Three lower bounds compared for a Hulthén potential with exponential terms

(a) A particle in three dimensions has H = −∇² + V with V = −10/(e^r − 1) − e^(−r) + 10e^(−2r) (ħ²/2m = 1). E₀ is its lowest energy. Bound E₀ by a solvable potential, by a factorization and by Temple's inequality.
(b) As in (a), with V = −10/(e^r − 1) − 4e^(−r) + 10e^(−2r).

Bounds are rounded outwards (lower ones down, upper ones up), and energy variances are rounded up. Gaps, percentages and ratios of misses come from the rounded numbers as printed.

(a) The ground state has no node, so work among s states. On u = rψ, with u(0) = 0, H acts as −u″ + Vu. Put z = 1 − e^(−r) ∈ (0, 1), so that z′ = 1 − z and V = −10/z + 19 − 19z + 10z².

The Hulthén potential V₀ = −10/z has levels eₙ = −(10 + (n + 1)²)²/(2n + 2)² while (n + 1)² < 10, and a continuum from −10. Since
  V − V₀ − 79/8 = 73/8 − 19z + 10z² = 10(z − 19/20)² + 1/10 ≥ 0
min–max gives E₀ ≥ −121/4 + 79/8 = −163/8.

For real W(r), integrating ‖u′ + Wu‖² by parts gives H = A†A + U, with A = d/dr + W and U = V + W′ − W² (it is enough to treat u that vanish near r = 0). As A†A ≥ 0, E₀ ≥ inf U, and a number lies under U if the difference can be written with no negative term. With W = a/z + b, U = −(a² + a)/z² + (−2ab + a − 10)/z + 19 − b² − 19z + 10z², and inf U is largest near a = −0.942 and b = 5.06. For W = 51/10 − 19/(20z),
  W′ = 19/(20z²) − 19/(20z) and W² = 361/(400z²) − 969/(100z) + 2601/100
  U = 19/(400z²) − 63/(50z) − 701/100 − 19z + 10z²
  z²(U + 35/2) = 19/400 − 63z/50 + 1049z²/100 − 19z³ + 10z⁴ = 10(z² − 19z/20 + 1/16)² + (43/200)(z − 29/172)² + 1/430 ≥ 0
so E₀ ≥ −35/2 = −17.5.

Let E₁ be the bottom of the rest of the spectrum in this sector. The Hulthén potential V₀ = −11/z has levels eₙ = −(11 + (n + 1)²)²/(2n + 2)² while (n + 1)² < 11, and a continuum from −11. Since
  z(V − V₀ − 11) = 1 + 8z − 19z² + 10z³ = (1 − z)²(1 + 10z) ≥ 0
min–max gives E₁ ≥ −225/16 + 11 = −49/16 > −7/2. If E₁ ≥ ρ, then (H − E₀)(H − ρ) ≥ 0, so a state of mean energy η < ρ and variance σ² gives Temple's bounds η − σ²/(ρ − η) ≤ E₀ ≤ η.

For u = (1 − z/3)φ with φ = z e^(−4r), (H + 15)u = (−1/(3z) + 5 − 55z/3 + 49z²/3 − 10z³/3)φ. Averaging over the normalized φ², ⟨zⁿ⁺¹⟩/⟨zⁿ⟩ = (n + 3)/(n + 11), so ⟨1/z²⟩ = 45, ⟨1/z⟩ = 5, ⟨z⟩ = 3/11, ⟨z²⟩ = 1/11, ⟨z³⟩ = 5/143, ⟨z⁴⟩ = 15/1001, ⟨z⁵⟩ = 1/143 and ⟨z⁶⟩ = 1/286. Then
  ‖u‖² = ⟨1 − 2z/3 + z²/9⟩ = 1 − 2/11 + 1/99 = 82/99
  (u, (H + 15)u) = ⟨−1/(3z) + 46/9 − 20z + 202z²/9 − 79z³/9 + 10z⁴/9⟩ = −5/3 + 46/9 − 60/11 + 202/99 − 395/1287 + 50/3003 = −2342/9009
  ‖(H + 15)u‖² = ⟨1/(9z²) − 10/(3z) + 335/9 − 1748z/9 + 1505z²/3 − 5690z³/9 + 389z⁴ − 980z⁵/9 + 100z⁶/9⟩ = 5 − 50/3 + 335/9 − 1748/33 + 1505/33 − 28450/1287 + 5835/1001 − 980/1287 + 50/1287 = 1194/1001
so η = −15 + (−2342/9009)/(82/99) = −57136/3731 and σ² = (1194/1001)/(82/99) − (1171/3731)² < 1.35. Thus E₀ ≥ −57136/3731 − 1.35/(−7/2 + 57136/3731) > −15.429.

So −15.429 ≤ E₀ ≤ −15.313, a gap of 0.76% of the binding energy. Numerically (uncertified) E₀ ≈ −15.3246. On the same scale the lower bounds −20.375, −17.500 and −15.429 miss it by 33%, 14% and 0.68%, and the upper by 0.076%. Here Temple's inequality comes 2.1754/0.1044 ≈ 21 times closer than the factorization.

(b) Put z = 1 − e^(−r) ∈ (0, 1), so that z′ = 1 − z and V = −10/z + 16 − 16z + 10z².

The Hulthén potential V₀ = −10/z has levels eₙ = −(10 + (n + 1)²)²/(2n + 2)² while (n + 1)² < 10, and a continuum from −10. Since
  V − V₀ − 48/5 = 32/5 − 16z + 10z² = 10(z − 4/5)² ≥ 0
min–max gives E₀ ≥ −121/4 + 48/5 = −413/20.

With W = a/z + b, U = −(a² + a)/z² + (−2ab + a − 10)/z + 16 − b² − 16z + 10z², and inf U is largest near a = −0.962 and b = 5.19. For W = 26/5 − 19/(20z),
  W′ = 19/(20z²) − 19/(20z) and W² = 361/(400z²) − 247/(25z) + 676/25
  U = 19/(400z²) − 107/(100z) − 276/25 − 16z + 10z²
  z²(U + 151/8) = 19/400 − 107z/100 + 1567z²/200 − 16z³ + 10z⁴ = 10(z² − 4z/5 + 1/16)² + (37/200)(z − 7/37)² + 43/23680 ≥ 0
so E₀ ≥ −151/8 = −18.875.

The Hulthén potential V₀ = −11/z has levels eₙ = −(11 + (n + 1)²)²/(2n + 2)² while (n + 1)² < 11, and a continuum from −11. Since
  z(V − V₀ − 53/5) = 1 + 27z/5 − 16z² + 10z³ = 10z(z − 4/5)² + (1 − z) ≥ 0
min–max gives E₁ ≥ −225/16 + 53/5 = −277/80 > −4.

For u = (1 − 2z/5)φ with φ = z e^(−4r), (H + 18)u = (−1/(5z) + 21/5 − 76z/5 + 82z²/5 − 4z³)φ. Averaging over the normalized φ², ⟨zⁿ⁺¹⟩/⟨zⁿ⟩ = (n + 3)/(n + 11), so ⟨1/z²⟩ = 45, ⟨1/z⟩ = 5, ⟨z⟩ = 3/11, ⟨z²⟩ = 1/11, ⟨z³⟩ = 5/143, ⟨z⁴⟩ = 15/1001, ⟨z⁵⟩ = 1/143 and ⟨z⁶⟩ = 1/286. Then
  ‖u‖² = ⟨1 − 4z/5 + 4z²/25⟩ = 1 − 12/55 + 4/275 = 219/275
  (u, (H + 18)u) = ⟨−1/(5z) + 107/25 − 422z/25 + 562z²/25 − 264z³/25 + 8z⁴/5⟩ = −1 + 107/25 − 1266/275 + 562/275 − 24/65 + 24/1001 = 9378/25025
  ‖(H + 18)u‖² = ⟨1/(25z²) − 42/(25z) + 593/25 − 3356z/25 + 1852z²/5 − 13304z³/25 + 9764z⁴/25 − 656z⁵/5 + 16z⁶⟩ = 9/5 − 42/5 + 593/25 − 10068/275 + 1852/55 − 13304/715 + 29292/5005 − 656/715 + 8/143 = 2832/5005
so η = −18 + (9378/25025)/(219/275) = −116448/6643 and σ² = (2832/5005)/(219/275) − (3126/6643)² < 0.49. Thus E₀ ≥ −116448/6643 − 0.49/(−4 + 116448/6643) > −17.566.

So −17.566 ≤ E₀ ≤ −17.529, a gap of 0.21% of the binding energy. Numerically (uncertified) E₀ ≈ −17.5340. On the same scale the lower bounds −20.650, −18.875 and −17.566 miss it by 18%, 7.6% and 0.18%, and the upper by 0.029%. Here Temple's inequality comes 1.341/0.032 ≈ 42 times closer than the factorization.